Barta's bound for the Heisenberg model on an 11-site fragment of the body-centred cubic lattice

For 11 spins 1/2, H = Σ Sᵢ·Sⱼ over 14 bonds: 1–3, 1–4, 2–3, 2–4, 3–5, 3–6, 5–7, 5–8, 6–7, 6–8, 7–9, 7–10, 9–11, 10–11. Bound the lowest energy E with total Sᶻ = 1/2, and the step from E to the lowest energy with Sᶻ = 3/2.

Bounds are rounded outwards (lower ones down, upper ones up) unless marked “about”. Errors and the step's range come from the printed bounds.

Rotating the sublattice {3,4,7,8,11} by π about z (Marshall) makes every exchange element −1/2, so E ≥ min Hψ/ψ for any ψ > 0 on the 462 configurations with 5 spins down. By Lieb–Mattis the ground state has spin (6 − 5)/2 = 1/2, so E is its energy. If a counts antiparallel bonds, ψ = 1 has Hψ/ψ = 3.5 − a. As a is at most 14 and averages 14×2×5×6/(11×10) = 84/11, −10.5 ≤ E ≤ −4.136.

Take ψ = tᵃ with t = 1.32. Exchanging an antiparallel bond's spins adds −½t^(the change in a) to the diagonal energy. The worst configuration at each a:
a | configurations | down spins of the worst | Hψ/ψ
14 | 1 | {3,4,7,8,11} | −3.5 − ½(4t⁻² + 2t⁻³ + 4t⁻⁴ + 4t⁻⁵) ≥ −6.241
12 | 12 | {3,4,8,9,10} | −2.5 − ½(2 + 2t⁻¹ + 4t⁻² + 2t⁻³ + 2t⁻⁴) ≥ −6.170
11 | 8 | {3,4,5,7,11} | −2 − ½(t³ + 2t⁻¹ + 8t⁻²) ≥ −6.204
10 | 45 | {3,4,5,6,11} | −1.5 − ½(2t + 4 + 2t⁻¹ + 2t⁻²) ≥ −6.152
9 | 64 | {3,4,5,8,11} | −1 − ½(t⁵ + t + 2 + t⁻¹ + 4t⁻²) ≥ −6.191
8 | 83 | {4,5,6,7,9} | −0.5 − ½(t⁴ + t² + 2t + 2 + 2t⁻¹) ≥ −5.967
7 | 160 | {4,5,7,8,9} | −½(t⁵ + 2t² + 2t + 2) ≥ −6.067
6 | 52 | {1,4,8,9,11} | 0.5 − ½(2t⁴ + 2t² + 2t) ≥ −5.599
5 | 16 | {1,2,3,5,8} | 1 − ½(t⁵ + t³ + t + 2) ≥ −3.814
4 | 17 | {1,3,5,6,8} | 1.5 − ½(t⁴ + 2t³ + t²) ≥ −3.190
3 | 4 | {1…5} | 2 − ½(t⁵ + t³ + t) ≥ −1.814
So E ≥ −6.241. Raising t worsens the row a = 9, and lowering it a = 14. Numerically, those values of a hold 17% and 18% of the true state's weight.

For comparison, H is the sum of the stars of 2 and 4 bonds around {3,4,7,8,11}, with the minima −(2 + 2)/4 and −(4 + 2)/4, so E ≥ −3×1 − 2×1.5 = −6.

The eigenvector certifies −5.69451 ≤ E ≤ −5.69450. Barta's and Rayleigh's bounds, each optimized, with parameters counted after symmetry and errors relative to that upper end:
  tᵃ (1 parameter): −6.215 (9.1%) and −5.362 (5.8%)
  a factor per bond and site (8 parameters): −6.007 (5.5%) and −5.502 (3.4%)
  + pairs at distance 2 (14 parameters): −5.800 (1.9%) and −5.6883 (0.11%)
  + all pairs (17 parameters): −5.795 (1.8%) and −5.6884 (0.11%)
Rayleigh's best t is about 1.451, and at its unrounded value Barta's bound is about −7.8.

With 4 spins down, such functions give [−4.957, −4.776]. So by them alone the step lies between −4.957 + 5.6884 = 0.7314 and −4.776 + 5.795 = 1.019. That sector's eigenvector certifies [−4.79058, −4.79057], and the two eigenvectors narrow the difference to [0.90392, 0.90394].